Bounds on the magnetization curve of the spin-1/2 Heisenberg antiferromagnet on the bilayer ruby lattice, J = (1/2, 3/4, 1)

Spins 1/2 sit on the infinite bilayer ruby lattice. Its 2D cell has twelve sites (A1 to A12), and A4(0,1) is A4 shifted by (0,1) cells. Each cell's 30 bonds form three symmetry classes:
class 1, J₁ = 1/2: A1–A3, A1–A9, A2–A4, A2–A5, A3–A9, A4–A5, A6–A8, A6–A12, A7–A10, A7–A11, A8–A12, A10–A11 (in a layer, making triangles)
class 2, J₂ = 3/4: A1–A2, A1–A4(0,1), A2–A9(−1,0), A3–A4(1,0), A3–A5, A5–A9(0,−1), A6–A10(1,0), A6–A11, A7–A8, A7–A12(−1,0), A8–A10(0,1), A11–A12(0,−1) (in a layer, making hexagons)
class 3, J₃ = 1: A1–A8, A2–A7, A3–A6, A4–A10, A5–A11, A9–A12 (rungs, making dimers)
H = Σ J Sᵢ·Sⱼ − h Σ Sᶻᵢ counts each bond once, with ħ = 1. Bound the ground-state energy per site e at every h ≥ 0, and the field h* at which all spins become polarized.

Decimal bounds and ranges are rounded outwards (lower ends down, upper ends up). Gaps come from the rounded bounds.

Let c₁, c₂, c₃ be the mean of ⟨S·S⟩ over each class, and m that of ⟨Sᶻ⟩. Then e = (1/2)c₁ + (3/4)c₂ + (1/2)c₃ − hm. A piece with total spin T has Tᶻ ≤ T, so any rising line under its levels, plotted against T, is an operator inequality in Tᶻ. Averaged over the piece's symmetry copies, it holds for these means in any state. S₁, S₂, … are a piece's spins as listed, and a sum of spins shares its letter with its quantum number.

The bond A1–A3 has levels −3/4, 1/4 at T = 0, 1, so c₁ ≥ max[−3/4, 2m − 3/4].
The bond A1–A2 likewise gives c₂ ≥ max[−3/4, 2m − 3/4].
The bond A1–A8 likewise gives c₃ ≥ max[−3/4, 2m − 3/4].
(a) On the three-arm star {A1, A2, A8, A4(0,1)}, K = S₂+S₃+S₄ and T = S₁+K give S₁·K = (1/2)T(T+1) − (1/2)K(K+1) − 3/8. Its lowest level for each T is −3/4, −5/4, 3/4 at T = 0, 1, 2, and Tᶻ averages to 4m. So
  2c₂ + c₃ ≥ max[−5/4, 8m − 13/4].
(b) On the triangle {A1, A3, A9}, T = S₁+S₂+S₃ gives S₁·S₂ + S₁·S₃ + S₂·S₃ = (1/2)T(T+1) − 9/8. Its lowest level for each T is −3/4, 3/4 at T = 1/2, 3/2, and Tᶻ averages to 3m. So
  3c₁ ≥ max[−3/4, (9/2)m − 3/2].
(c) On the square {A1, A7, A2, A8} (opposite corners first), K = S₁+S₂, L = S₃+S₄ and T = K+L give K·L = (1/2)T(T+1) − (1/2)L(L+1) − (1/2)K(K+1). Its lowest level for each T is −2, −1, 1 at T = 0, 1, 2, and Tᶻ averages to 4m. So
  2c₂ + 2c₃ ≥ max[−2, 4m − 2, 8m − 3].

Minimizing e under these, with c₁ ≤ 1/4, c₂ ≤ 1/4, c₃ ≤ 1/4 and |m| ≤ 1/2, gives a broken line:
h | optimal c₁, c₂, c₃ | optimal m | e ≥
0 to 1/2 | −1/4, −1/4, −3/4 | 0 | −11/16
1/2 to 3/2 | −1/4, −1/2, −1/4 | 1/8 | −5/8 − (1/8)h
3/2 to 9/4 | −1/4, −5/12, −1/4 | 1/6 | −9/16 − (1/6)h
9/4 to 13/4 | −1/8, −1/4, −1/4 | 1/4 | −3/8 − (1/4)h
above 13/4 | 1/4, 1/4, 1/4 | 1/2 | 7/16 − (1/2)h
As e is concave in h, and its slope is at least −1/2, only the corners need proof, each by a positive combination of the inequalities:
  h = 0: e = (1/8)c₃ + (3/8)(2c₂ + c₃) + (1/2)c₁ ≥ −3/32 − 15/32 − 1/8 = −11/16
  h = 1/2: e = (1/4)(2c₂ + c₃) + (1/2)c₁ + (1/4)(c₂ + c₃ − 2m) ≥ −5/16 − 1/8 − 1/4 = −11/16
  h = 3/2: e = (1/4)(c₂ − 2m) + (1/2)c₁ + (1/2)(c₂ + c₃ − 2m) ≥ −3/16 − 1/8 − 1/2 = −13/16
  h = 9/4: e = (1/4)(c₂ − 2m) + (1/4)(2c₁ − 3m) + (1/2)(c₂ + c₃ − 2m) ≥ −3/16 − 1/4 − 1/2 = −15/16
  h = 13/4: e = (3/4)(c₂ − 2m) + (1/2)(c₃ − 2m) + (1/4)(2c₁ − 3m) ≥ −9/16 − 3/8 − 1/4 = −19/16

Trial states give upper bounds. In the cone state the spins have azimuth 0° at A1, 180° at A2, 120° at A3, 60° at A4, 300° at A5, 300° at A6, 0° at A7, 180° at A8, 240° at A9, 240° at A10, 120° at A11, 60° at A12, advancing by 240° and 120° per cell along the axes, and one polar angle θ. So e ≤ −(3/8) sin²θ + (7/16) cos²θ − (1/2)h cos θ, which is least at cos θ = (4/13)h, up to 1.
State 1 has each class-3 bond at its lowest level with T = Tᶻ = 0: c₁ = 0, c₂ = 0, c₃ = −3/4 and m = 0, so e ≤ −3/8.
State 2 has all spins up: c₁ = 1/4, c₂ = 1/4, c₃ = 1/4 and m = 1/2, so e ≤ 7/16 − (1/2)h.

The pieces are added one at a time below. Gaps are relative to 0.375, the size of the trial energy at h = 0. The last column is what the inequalities allow once e is at most the trial energy, before that is rounded.
h | e ≥ from bonds | with (a) | with (b) | with (c) | e ≤ | gap | m over its saturated value
0 | −1.313 | −0.938 | −0.688 | −0.688 | −0.375 (state 1) | 83% | ≤ 0.50
0.5 | −1.313 | −0.938 | −0.730 | −0.688 | −0.394 (cone) | 78% | ≤ 0.58
1 | −1.313 | −0.938 | −0.813 | −0.750 | −0.451 (cone) | 80% | ≤ 0.66
1.5 | −1.313 | −0.980 | −0.896 | −0.813 | −0.548 (cone) | 71% | ≤ 0.74
2 | −1.313 | −1.063 | −0.980 | −0.896 | −0.682 (cone) | 57% | ≤ 0.81
2.5 | −1.313 | −1.146 | −1.063 | −1.000 | −0.855 (cone) | 39% | 0.16 to 0.89
3 | −1.313 | −1.230 | −1.146 | −1.125 | −1.067 (cone) | 15% | 0.34 to 0.97

Above h = 13/4 the lower bound equals the polarized state's energy, so h* ≤ 13/4 = 3.25. The cone is lower than that state up to h = 13/4. So h* = 13/4 exactly.